A sum of squares for two coupled anharmonic coordinates

(a) A particle in two dimensions has H = −∇² + V with V = 2x²y² + y⁴ + x²/4 + 4y² (ħ²/2m = 1). E₀ is its lowest energy. Enclose E₀ between a sum of squares and a Gaussian.
(b) As in (a), with V = 2x²y² + y⁴ + x² + 4y².
(c) As in (a), with V = 2x²y² + y⁴ + 2x² + 4y².

Bounds are rounded outwards (lower ones down, upper ones up). Gaps and percentages come from the rounded numbers as printed.

(a) For any real vector field W, H = ΣAᵢ†Aᵢ + U with Aᵢ = ∂ᵢ + Wᵢ and U = V + div W − |W|². So E₀ ≥ min U.

W = (x/2, y/2) has div W = 1 and |W|² = x²/4 + y²/4, so
  U = 2x²y² + y⁴ + 15y²/4 + 1
and E₀ ≥ 1.

W = (x/2, 11y/5) has div W = 27/10 and |W|² = x²/4 + 121y²/25, so
  U = 2x²y² + y⁴ − 21y²/25 + 27/10
    = (y² − 21/50)² + 2x²y² + 6309/2500
and E₀ ≥ 6309/2500 > 2.523.

Upper bound. Let ψ² be Gaussian with variances (α, β) and mean 0, so that its kinetic energy is 1/(4α) + 1/(4β). Here ⟨V⟩ = 2αβ + 3β² + α/4 + 4β. With α = 3/5 and β = 1/5, E₀ ≤ (5/12 + 5/4) + (6/25 + 3/25 + 3/20 + 4/5) = 893/300 < 2.977.

So 2.523 ≤ E₀ ≤ 2.977, a gap of 15% of the zero-point energy. Numerically (uncertified) E₀ ≈ 2.9596. On the same scale the lower bounds 1.000 and 2.523 miss it by 66% and 15%, and the upper by 0.59%.

(b) W = (x, y) has div W = 2 and |W|² = x² + y², so
  U = 2x²y² + y⁴ + 3y² + 2
and E₀ ≥ 2.

W = (x, 13y/6) has div W = 19/6 and |W|² = x² + 169y²/36, so
  U = 2x²y² + y⁴ − 25y²/36 + 19/6
    = (y² − 25/72)² + 2x²y² + 15791/5184
and E₀ ≥ 15791/5184 > 3.046.

Upper bound. Here ⟨V⟩ = 2αβ + 3β² + α + 4β. With α = 2/5 and β = 1/5, E₀ ≤ (5/8 + 5/4) + (4/25 + 3/25 + 2/5 + 4/5) = 671/200 = 3.355.

So 3.046 ≤ E₀ ≤ 3.355, a gap of 9.2% of the zero-point energy. Numerically (uncertified) E₀ ≈ 3.3443. On the same scale the lower bounds 2.000 and 3.046 miss it by 40% and 8.9%, and the upper by 0.32%.

(c) W = (7x/5, 7y/5) has div W = 14/5 and |W|² = 49x²/25 + 49y²/25, so
  U = 2x²y² + y⁴ + x²/25 + 51y²/25 + 14/5
    = (y² + 1/50)² + 2x²y² + x²/25 + 2y² + 6999/2500
and E₀ ≥ 6999/2500 > 2.799.

W = (7x/5, 21y/10) has div W = 7/2 and |W|² = 49x²/25 + 441y²/100, so
  U = 2x²y² + y⁴ + x²/25 − 41y²/100 + 7/2
    = (y² − 9/40)² + 2x²y² + x²/25 + y²/25 + 5519/1600
and E₀ ≥ 5519/1600 > 3.449.

Upper bound. Here ⟨V⟩ = 2αβ + 3β² + 2α + 4β. With α = 3/10 and β = 1/5, E₀ ≤ (5/6 + 5/4) + (3/25 + 3/25 + 3/5 + 4/5) = 1117/300 < 3.724.

So 3.449 ≤ E₀ ≤ 3.724, a gap of 7.4% of the zero-point energy. Numerically (uncertified) E₀ ≈ 3.7122. On the same scale the lower bounds 2.799 and 3.449 miss it by 25% and 7.1%, and the upper by 0.32%.